The order of the low levels of Be₂H⁷⁺ (line with spacings R and 2R, R = 0.8 bohr)

Two electrons move in the continuum around fixed nuclei: H, Be(1) and Be(2) lie on a line in that order, with spacings R and 2R, where R = 0.8. In atomic units Ĥ = h₁ + h₂ + 1/r₁₂, with h = −∇²/2 − 1/r_H − 4/r_Be(1) − 4/r_Be(2). Energies omit the nuclear repulsion, 4/0.8 + 16/1.6 + 4/2.4 ≈ 16.667. The point group is C∞v, of whose rotations about the z axis only multiples of 45° are used to sort the states. Levels are numbered 1¹Σ⁺, 2¹Σ⁺, … in each sector. How much of their order can be proved?

Bounds are rounded outwards (lower ones down, upper ones up). Gaps come from the printed numbers.

The states of h below −2.1 are counted by the eigenvalues above 1 of its Birman–Schwinger kernel. Expanding that in 1950 Sturmians, with a bound on the rest, shows that eigenvalue number 26 is at most 0.975, so there are only 25: 9×σ + 5×π + 2×δ + φ. Gaussian orbitals |i⟩ approximate those, and 4×σ + 2×π more allow for correlation. Bounds on their residuals prove h ≥ Σ eᵢ|i⟩⟨i| − 2.1(1 − P), where P projects on all 33. These are the main ones used below, with their radius about the centre of charge, their mean inverse distance from each kind of centre (which shows where they sit) and their e:

orbital | √⟨r²⟩ | ⟨1/r_H⟩ | ⟨1/r_Be(1)⟩ | ⟨1/r_Be(2)⟩ | e
1σ | 0.757 | 1.24 | 3.94 | 0.68 | −11.767
2σ | 1.04 | 0.44 | 0.71 | 3.93 | −10.932
3σ | 1.04 | 1.06 | 1.21 | 1.04 | −5.804
1π | 1.19 | 0.71 | 1.04 | 0.77 | −5.268
4σ | 1.5 | 1.30 | 1.33 | 0.58 | −4.988

Without repulsion a configuration has its bare energy, the sum of its e. A state with an electron outside P is only known to lie above −11.767 − 2.1 = −13.867, a ceiling on every bound from these orbitals. Bazley's projection restores part of the repulsion: by Cauchy–Schwarz, 1/r₁₂ is at least the operator that is (Q r₁₂ Q)⁻¹ on a set Q of configurations and 0 elsewhere, so that replacement lowers every level. Here Q holds all 1089 products, and the true Ĥ in the same space gives upper bounds (26 s). Each gap is relative to the level's distance below the one-electron ion at −11.763.

level | leading configuration (uncertified) | its bare energy | lower | upper | gap
1¹Σ⁺ | 1σ 2σ 85% | −11.767 − 10.932 = −22.699 | −22.113 | −22.093 | 0.19%
1³Σ⁺ | 1σ 2σ over 99% | −11.767 − 10.932 = −22.699 | −22.065 | −22.053 | 0.12%
2¹Σ⁺ | (1σ)² 85% | −11.767 − 11.767 = −23.534 | −21.330 | −21.094 | 2.5%
3¹Σ⁺ | (2σ)² 96% | −10.932 − 10.932 = −21.864 | −19.767 | −19.532 | 3.0%
2³Σ⁺ | 1σ 3σ 98% | −11.767 − 5.804 = −17.571 | −16.604 | −16.572 | 0.67%
4¹Σ⁺ | 1σ 3σ 96% | −11.767 − 5.804 = −17.571 | −16.470 | −16.381 | 1.9%
1³Π | 1σ 1π 94% | −11.767 − 5.268 = −17.035 | −16.190 | −16.163 | 0.61%
1¹Π | 1σ 1π 90% | −11.767 − 5.268 = −17.035 | −16.132 | −16.089 | 0.99%
3³Σ⁺ | 2σ 3σ 78% | −10.932 − 5.804 = −16.736 | −15.987 | −15.966 | 0.50%
5¹Σ⁺ | 2σ 3σ 72% | −10.932 − 5.804 = −16.736 | −15.911 | −15.867 | 1.1%
4³Σ⁺ | 1σ 4σ 82% | −11.767 − 4.988 = −16.755 | −15.859 | −15.832 | 0.66%

The same calculation puts every other level at −15.705 or above, so exactly 5·1 + 1·2 + 4·3 + 1·6 = 25 states lie lower, counting each level's spin and spatial degeneracy. The proved order is 1¹Σ⁺ < 1³Σ⁺ < 2¹Σ⁺ < 3¹Σ⁺ < 2³Σ⁺ < 4¹Σ⁺ < 1³Π < 1¹Π < 3³Σ⁺ < 5¹Σ⁺ < 4³Σ⁺. Repulsion puts 1³Σ⁺ below 2¹Σ⁺, although 1σ 2σ starts 0.835 above (1σ)².

Separate Temple–Lehmann bounds with correlated Gaussians narrow 1¹Σ⁺ to [−22.094041, −22.093771], 1³Σ⁺ to [−22.0537058, −22.0536887] and 1³Π to [−16.17038, −16.16650].

Where one configuration makes up at least half of both a triplet and a singlet of the same symmetry, the best of these enclosures test Hund's rule. The means are those of the pure configuration in each spin:

configuration | levels | ⟨r₁₂⟩ | ⟨1/r₁₂⟩ | singlet − triplet | lower level
1σ 2σ | 1³Σ⁺, 1¹Σ⁺ | 1.65, 1.56 | 0.640, 0.778 | [−0.0403523, −0.0400652] | singlet
1σ 3σ | 2³Σ⁺, 4¹Σ⁺ | 1.15, 1.06 | 1.03, 1.27 | [0.102, 0.223] | triplet
1σ 1π | 1³Π, 1¹Π | 1.28, 1.21 | 0.936, 1.08 | [0.03450, 0.08138] | triplet
2σ 3σ | 3³Σ⁺, 5¹Σ⁺ | 1.47, 1.39 | 0.851, 1.04 | [0.055, 0.120] | triplet